Weighted Anderson clusters for the spin-1 Heisenberg J₁–J₂ chain with biquadratic exchange

Each site n ∈ ℤ has a spin Sₙ of length 1 (ħ = 1), and

H = Σₙ [Sₙ·Sₙ₊₁ + 0.5 [Sₙ·Sₙ₊₂ + (Sₙ·Sₙ₊₁)²] + 0.25 (Sₙ·Sₙ₊₂)²].

Bound the ground-state energy per site, e, by sharing each coupling among its copies in a finite cluster, equally and then optimally.

Gaps come from the printed, rounded bounds.

If the translates of K add up to H, then e is at least K's lowest level. All bounds are verified and rounded outwards. On S₁S₂S₃, equal shares give

K = (1/2) (S₁·S₂ + S₂·S₃ + S₁·S₃) + (1/4) [(S₁·S₂)² + (S₂·S₃)² + (S₁·S₃)²].

The sectors of K begin at −0.75 for total spin 0 (1 multiplet), 0.25 for 1 (3), 0.75 for 2 (2) and 2.25 for 3 (1). So e ≥ −0.75.

On S₁…S₄, equal shares give

K = (1/3) (S₁·S₂ + S₂·S₃ + S₃·S₄) + (1/4) (S₁·S₃ + S₂·S₄) + (1/6) [(S₁·S₂)² + (S₂·S₃)² + (S₃·S₄)²] + (1/8) [(S₁·S₃)² + (S₂·S₄)²].

The sectors of K begin at 0.032 for total spin 0 (3 multiplets), −0.2784 for 1 (6), 0.334 for 2 (6), 0.990 for 3 (3) and 2.25 for 4 (1). So e ≥ −0.279.

The lowest multiplet has ⟨S₁·S₂⟩ = −0.81, ⟨S₂·S₃⟩ = −0.99 and ⟨S₃·S₄⟩ = −0.81; ⟨(S₁·S₂)²⟩ = 1.23, ⟨(S₂·S₃)²⟩ = 1.02 and ⟨(S₃·S₄)²⟩ = 1.23. To first order, moving part of a positive coupling to a copy with a higher mean raises the level. Optimizing and rounding gives

K = 0.36 S₁·S₂ + 0.28 S₂·S₃ + 0.36 S₃·S₄ + 0.25 S₁·S₃ + 0.25 S₂·S₄ + 0.275 (S₁·S₂)² − 0.05 (S₂·S₃)² + 0.275 (S₃·S₄)² + 0.125 (S₁·S₃)² + 0.125 (S₂·S₄)².

The sectors of K begin at −0.241 for total spin 0, −0.244 for 1, 0.042 for 2, 1.03 for 3 and 2.25 for 4. So e ≥ −0.244.

Matrix-product states of bond dimension χ give e ≤ 0.060 (χ = 2), −0.042 (χ = 4), −0.078 (χ = 8), −0.092 (χ = 16) and −0.095 (χ = 32 to 48). For 6 of the 7 clusters tried, picked by their results, the table has the lower bound with equal shares, that level's total spin, and the bound with optimized shares. A gap is the distance to −0.095 as a fraction of that bound's depth below the infinite-temperature energy of 1.

cluster | states | equal shares | total spin | gap | optimized | gap | time
S₁S₂S₃ | 27 | −0.75 | 0 | 60% | −0.75 | 60% | 0.01 s
S₁…S₄ | 81 | −0.279 | 1 | 17% | −0.244 | 14% | 0.02 s
S₁…S₅ | 243 | −0.221 | 1 | 12% | −0.196 | 9.2% | 0.1 s
S₁…S₆ | 729 | −0.281 | 0 | 17% | −0.196 | 9.2% | 0.4 s
S₁…S₇ | 2187 | −0.190 | 1 | 8.7% | −0.148 | 4.8% | 2 s
S₁…S₈ | 6561 | −0.174 | 1 | 7.2% | −0.134 | 3.6% | 6 s

So −0.134 ≤ e ≤ −0.095. The lower bound comes from the row S₁…S₈, by a separate certificate that is not printed. On S₁…S₇ optimizing gains 0.042. With the rest kept equal, reweighting Sₙ·Sₙ₊₁ alone recovers 42% of the unrounded gain; Sₙ·Sₙ₊₂ alone, 35%; (Sₙ·Sₙ₊₁)² alone, 23%; (Sₙ·Sₙ₊₂)² alone, 12% (separate gains need not add up).

On S₁…S₈, the rounded shares below, listed from left to right, prove e ≥ −0.135. This cluster's −0.134 in the table above uses the shares before rounding. At the optimum, some state of the lowest level gives all copies of a term one mean. The means are uncertified.

term | copies' means at equal shares | new shares | common mean at the optimum | trial state
Sₙ·Sₙ₊₁ | −0.97, −0.89, −0.69, −0.92, −0.69, −0.89, −0.97 | 0.04, 0.11, 0.22, 0.26, 0.22, 0.11, 0.04 | −0.868 | −0.891
Sₙ·Sₙ₊₂ | −0.68, −0.23, −0.38, −0.38, −0.23, −0.68 | 0.06, 0.09, 0.1, 0.1, 0.09, 0.06 | −0.376 | −0.320
(Sₙ·Sₙ₊₁)² | 1.09, 1.13, 1.26, 1.12, 1.26, 1.13, 1.09 | 0.03, 0.04, 0.1, 0.15, 0.11, 0.04, 0.03 | 1.194 | 1.247
(Sₙ·Sₙ₊₂)² | 1.20, 1.36, 1.33, 1.33, 1.36, 1.20 | 0.04, 0.04, 0.04, 0.05, 0.04, 0.04 | 1.299 | 1.327

Periodic rings have the uncertified energies per site −0.0469 for 8 sites (above [−0.134, −0.095]), −0.1332 for 9 (inside) and −0.0668 for 10 (above).

With coupling J on (Sₙ·Sₙ₊₂)², the cluster S₁…S₄ has these rounded best shares. The upper bounds use χ ≤ 16.

J | equal-share bound | shares of Sₙ·Sₙ₊₁ | Sₙ·Sₙ₊₂ | (Sₙ·Sₙ₊₁)² | (Sₙ·Sₙ₊₂)² | e ≥ | e ≤
0.125 | −0.439 | 0.35, 0.3, 0.35 | 0.25, 0.25 | 0.25, 0, 0.25 | 0.0625, 0.0625 | −0.407 | −0.265
0.375 | −0.127 | 0.4, 0.2, 0.4 | 0.25, 0.25 | 0.25, 0, 0.25 | 0.1875, 0.1875 | −0.094 | 0.069
0.5 | 0.018 | 0.45, 0.1, 0.45 | 0.25, 0.25 | 0.2, 0.1, 0.2 | 0.25, 0.25 | 0.055 | 0.225
0.75 | 0.297 | 0.475, 0.05, 0.475 | 0.25, 0.25 | 0.18, 0.14, 0.18 | 0.375, 0.375 | 0.352 | 0.524